Is the ground state in a magnetic field rotationally symmetric?

(a) A particle in the plane has H = −∇² − BL + B²r²/4 + v, with L its angular momentum, B = 4 and v = r⁴/2 − 8r². Let E(m) be its lowest energy with L = m. Without a field the ground state has m = 0. Prove or refute that it still has.
(b) As in (a), with v = r⁴ − 8r².
(c) As in (a), with v = 4r⁴ − 8r².

Bounds are rounded outwards (lower ones down, upper ones up). Differences and percentages come from the rounded numbers as printed.

(a) For ψ = rᵐe^(imθ)f(r) with m ≥ 0, f is a radial function in 2m + 2 dimensions with V = v + B²r²/4 − mB, and E(−m) = E(m) + 2mB.

For m = 5, V = r⁴/2 − 4r² − 20. Take f = φ = r⁴ e^(−r²), so that f′/φ = 4/r − 2r. Averaging over the normalized φ², ⟨rⁿ⁺²⟩/⟨rⁿ⟩ = (n + 20)/4, so ⟨1/r²⟩ = 2/9, ⟨r²⟩ = 5 and ⟨r⁴⟩ = 55/2. Then
  kinetic = ⟨4r² − 16 + 16/r²⟩ = 20 − 16 + 32/9 = 68/9
  potential = ⟨r⁴/2 − 4r² − 20⟩ = 55/4 − 20 − 20 = −105/4
and E(5) ≤ 68/9 − 105/4 = −673/36 < −18.69.

For m = 0, V = r⁴/2 − 4r². For real W(r), integrating ‖ψ′ + Wψ‖² by parts gives H = A†A + U, with A = d/dr + W and U = V + div W − W², where div W = W′ + W/r (it is enough to treat ψ that vanish near r = 0). As A†A ≥ 0, E(0) ≥ inf U, and a number lies under U if the difference can be written with no negative term. With W = ar², U = (1/2 − a²)r⁴ − 4r² + 3ar, and inf U is largest near a = 0.178. For W = r²/4,
  div W = 3r/4 and W² = r⁴/16
  U = 7r⁴/16 − 4r² + 3r/4
  U + 8 = 7r⁴/16 − 4r² + 3r/4 + 8 = r(r − 2)²(7r/16 + 7/4) + (5/4)(r − 5/2)² + 3/16 ≥ 0
so E(0) ≥ −8.

So the claim is false. Uncertified, the levels for m = 0 to 5 are −5.410, −9.028, −12.058, −14.634, −16.842 and −18.740. The proved E(0) − E(5) ≥ −8 + 18.69 = 10.69 is 80% of the numerical difference.

(b) For m = 5, V = r⁴ − 4r² − 20. Take f = φ = r⁴ e^(−3r²/2), so that f′/φ = 4/r − 3r. Averaging over the normalized φ², ⟨rⁿ⁺²⟩/⟨rⁿ⟩ = (n + 20)/6, so ⟨1/r²⟩ = 1/3, ⟨r²⟩ = 10/3 and ⟨r⁴⟩ = 110/9. Then
  kinetic = ⟨9r² − 24 + 16/r²⟩ = 30 − 24 + 16/3 = 34/3
  potential = ⟨r⁴ − 4r² − 20⟩ = 110/9 − 40/3 − 20 = −190/9
and E(5) ≤ 34/3 − 190/9 = −88/9 < −9.77.

For m = 0, V = r⁴ − 4r². With W = ar², U = (1 − a²)r⁴ − 4r² + 3ar, and inf U is largest near a = 0.451. For W = r²/2,
  div W = 3r/2 and W² = r⁴/4
  U = 3r⁴/4 − 4r² + 3r/2
  U + 3 = 3r⁴/4 − 4r² + 3r/2 + 3 = (r − 3/2)²(3r²/4 + 9r/4 + 5/16) + (3/4)(r − 7/4)² ≥ 0
so E(0) ≥ −3.

So the claim is false. Uncertified, the levels for m = 0 to 5 are −1.675, −4.562, −6.632, −8.139, −9.206 and −9.909. The proved E(0) − E(5) ≥ −3 + 9.77 = 6.77 is 82% of the numerical difference.

(c) For m = 1, V = 4r⁴ − 4r² − 4. Take f = (1 + r²)φ with φ = e^(−5r²/3), so that f′/φ = −10r³/3 − 4r/3. Averaging over the normalized φ², ⟨rⁿ⁺²⟩/⟨rⁿ⟩ = 3(n + 4)/20, so ⟨r²⟩ = 3/5, ⟨r⁴⟩ = 27/50, ⟨r⁶⟩ = 81/125 and ⟨r⁸⟩ = 243/250. Then
  norm = ⟨r⁴ + 2r² + 1⟩ = 27/50 + 6/5 + 1 = 137/50
  kinetic = ⟨100r⁶/9 + 80r⁴/9 + 16r²/9⟩ = 36/5 + 24/5 + 16/15 = 196/15
  potential = ⟨4r⁸ + 4r⁶ − 8r⁴ − 12r² − 4⟩ = 486/125 + 324/125 − 108/25 − 36/5 − 4 = −226/25
and E(1) ≤ (196/15 − 226/25)/(137/50) = 604/411 < 1.47.

For m = 0, V = 4r⁴ − 4r². With W = br² + a, U = (4 − b²)r⁴ − (2ab + 4)r² + 3br − a² + a/r, and inf U is largest near a = 0.191 and b = 1.70. For W = 8r²/5 + 1/5,
  div W = 24r/5 + 1/(5r) and W² = 64r⁴/25 + 16r²/25 + 1/25
  U = 36r⁴/25 − 116r²/25 + 24r/5 − 1/25 + 1/(5r)
  r(U − 8/5) = 36r⁵/25 − 116r³/25 + 24r²/5 − 41r/25 + 1/5 = (r − 5/6)²[(r − 1/3)²(36r/25 + 1588/625) + (512/625)(r − 1/12)²] + 19r³/625 + 23r²/375 ≥ 0
so E(0) ≥ 8/5 = 1.6.

So the claim is false. Uncertified, the levels for m = 0 to 3 are 1.839, 1.437, 2.021 and 3.328. The proved E(0) − E(1) ≥ 1.6 − 1.47 = 0.13 is 32% of the numerical difference.